Three different atoms in a one-dimensional trap

Atoms A, B and C of masses 3, 4 and 1 move on a continuous line, each in a harmonic trap with ħ = ω = 1. Pairs repel by gδ(x − x′), with g(AB) = 2, g(AC) = 1 and g(BC) = 2. E is the third level of odd parity of the internal motion, without the centre of mass's ½.

Bounds are rounded outwards (lower ones down, upper ones up). Gaps come from the printed numbers.

In mass-scaled coordinates this is a plane oscillator, where a pair of reduced mass μ makes a δ line of strength γ = g√μ: 2√(12/7) = 2.6186 for AB, 1√(3/4) = 0.86603 for AC and 2√(4/5) = 1.7889 for BC. Each ordering fills a wedge of angle φ, with cos²φ = (12/7) × (3/4)/3² = 1/7 (67.792°) for BAC, cos²φ = (12/7) × (4/5)/4² = 3/35 (72.976°) for ABC and cos²φ = (3/4) × (4/5)/1² = 3/5 (39.232°) for ACB. Free levels are 2, 2, 4, 4, 4, 4, 6, 6, …, and hard cores on all three pairs give 3 + 180°/72.976° in ABC, so 4 ≤ E ≤ 5.467.

Weinstein weakens each line by letting it act on only n Hermite modes. With G their free resolvent, each negative eigenvalue of 1/γ + G(ε) is a level lifted above ε. One mode for each line lifts this level by less than 0.01.

Rayleigh–Ritz with polynomials in each wedge's polar coordinates gives upper bounds. Gaps are relative to the shift from 4, about 0.273.
n | trial functions | lower | upper | gap | time
1 | hard cores | 4.00 | 5.47 | 538% | 0.095 s
2 | 18 | 4.27 | 4.47 | 73% | 0.11 s
4 | 60 | 4.27266 | 4.27280 | 0.051% | 0.14 s
8 | 126 | 4.2726868 | 4.2726908 | 0.0015% | 0.22 s
16 | 270 | 4.27269006 | 4.27269066 | 0.00022% | 0.44 s
So 4.27269006 ≤ E ≤ 4.27269066. Eight modes give 4.079 without AB (whose trial ⟨V⟩ is 0.009), 4.121 without AC (whose trial ⟨V⟩ is 0.131) and 4.031 without BC (whose trial ⟨V⟩ is 0.148).

The same methods enclose the other low levels of this symmetry.
level | free | bounds (lower at n = 8) | all cores hard
lowest | 2 | [2.798561, 2.798583] | 1 + 180°/72.976° ≈ 3.467 in ABC
second | 2 | [2.878147, 2.878168] | 1 + 180°/67.792° ≈ 3.655 in BAC
fourth | 4 | [4.723429, 4.723497] | 1 + 180°/39.232° ≈ 5.588 in ACB
fifth | 4 | [4.810807, 4.810875] | 3 + 180°/67.792° ≈ 5.655 in BAC
sixth | 4 | [5.037971, 5.037973] | 1 + 360°/72.976° ≈ 5.933 in ABC

Scaling all couplings:
g(AB), g(AC), g(BC) | lower at n = 16 | upper
0.2, 0.1, 0.2 | 4.0243806 | 4.0243807
1, 0.5, 1 | 4.1301093 | 4.1301095
4, 2, 4 | 4.5418459 | 4.5418477
20, 10, 20 | 5.2821907 | 5.2821919